The hyperfine ground state of a quantum dot with 124 nuclei

A spin 1/2, S₁, has H = Σ A S₁·I (model values, MHz) with 24 × ⁷⁵As (I = 3/2, A = 50), 50 × ⁷⁵As (I = 3/2, A = 15) and 50 × ¹¹⁵In (I = 9/2, A = 3). Bound the lowest energy E₀.

Bounds are rounded outwards (lower ones down, upper ones up), term by term in the sums for δ and for the coupled state. Errors come from the printed bounds.

E₀ is at least the sum of the minima of H's parts, and for spins a ≤ b a dot product lies between −a(b+1) and ab. Nucleus by nucleus, E₀ ≥ −24×50×(1/2)×(3/2 + 1) − 50×15×(1/2)×(3/2 + 1) − 50×3×(1/2)×(9/2 + 1) = −2850.

Call the groups' total spins S₂ to S₄. A star of bonds has no sign problem, so by Perron–Frobenius the ground state has each at its largest size, K = 24×3/2 = 36 for S₂, 50×3/2 = 75 for S₃ and 50×9/2 = 225 for S₄. Lieb–Mattis gives its total spin, S = |36 + 75 + 225 − 1/2| = 671/2. The collinear state gives E₀ ≤ −(1/2)×(50×36 + 15×75 + 3×225) = −1800, and group by group E₀ ≥ −50×(1/2)×(36 + 1) − 15×(1/2)×(75 + 1) − 3×(1/2)×(225 + 1) = −1834.

Slice the couplings into nested layers, each with one coupling to a sum of spins S(…):
  35 S₁·S₂ ≥ −35×(1/2)×(36 + 1) = −647.5
  12 S₁·S(2,3) ≥ −12×(1/2)×(111 + 1) = −672
  3 S₁·S(2,3,4) ≥ −3×(1/2)×(336 + 1) = −505.5
So E₀ ≥ −1825.

For spin 1/2 and A > 0 the ground state has every group up and the central spin down, mixed with single flip-flops. Its energy is −ΣAK/2 − δ, where the secular equation reads δ = Σ A²K/(2ΣAK + 2δ − A). Here 2ΣAK = 7200 and A²K = 50²×36 = 90000, 15²×75 = 16875, 3²×225 = 2025. The right side falls with δ, so upper and lower bounds alternate, starting from half the largest A:
  δ ≤ 25 gives δ ≥ 90000/7200 + 16875/7235 + 2025/7247 ≥ 12.5 + 2.33 + 0.27 = 15.1
  δ ≥ 15.1 gives δ ≤ 90000/7180.2 + 16875/7215.2 + 2025/7227.2 ≤ 12.54 + 2.34 + 0.29 = 15.17
So E₀ ≥ −(7200/4 + 15.17) = −1815.17, and E₀ ≤ −1815.1.

From above, couple spins of sizes a and b to c (a ⊗ b → c), step by step. In a coupled state Sᵢ acts as gᵢS(X) (projection theorem), with g = 1 at first. Joining X to Y adds the energy G times the product S(X)·S(Y), where G = Σ A gᵢgⱼ over the bonds between them:
  Align S(2,3) to 111: g = 12/37 for spin 36 and 25/37 for spin 75.
  S₁ with S(2,3), 1/2 ⊗ 111 → 221/2: product (12320.75 − 0.75 − 12432)/2 = −56, G = 50×(12/37) + 15×(25/37) = 975/37, energy −54600/37; g scales by (0.75 − 56)/12320.75 = −1/223 and 224/223.
  S(1,2,3) with S₄, 221/2 ⊗ 225 → 671/2: product (112895.75 − 12320.75 − 50850)/2 = 24862.5, G = 3×(−1/223) = −3/223, energy < −334.47.
So E₀ ≤ −54600/37 − 334.47 < −1810.1, with S = 671/2.

Diagonalizing 4 states certifies −1815.154 ≤ E₀ ≤ −1815.153 MHz. Measured from the upper end, and relative to the 15.153 that it gains below the collinear state, the errors are 6829% for nuclei, 124% for groups, 65% for layers, 0.11% for δ's lower bound on E₀ and 33% for the coupled state. At total Sᶻ = 671/2, ⟨Sᶻ⟩ ≈ −0.496 for S₁, 35.997 for S₂, 74.999 for S₃ and 225.000 for S₄.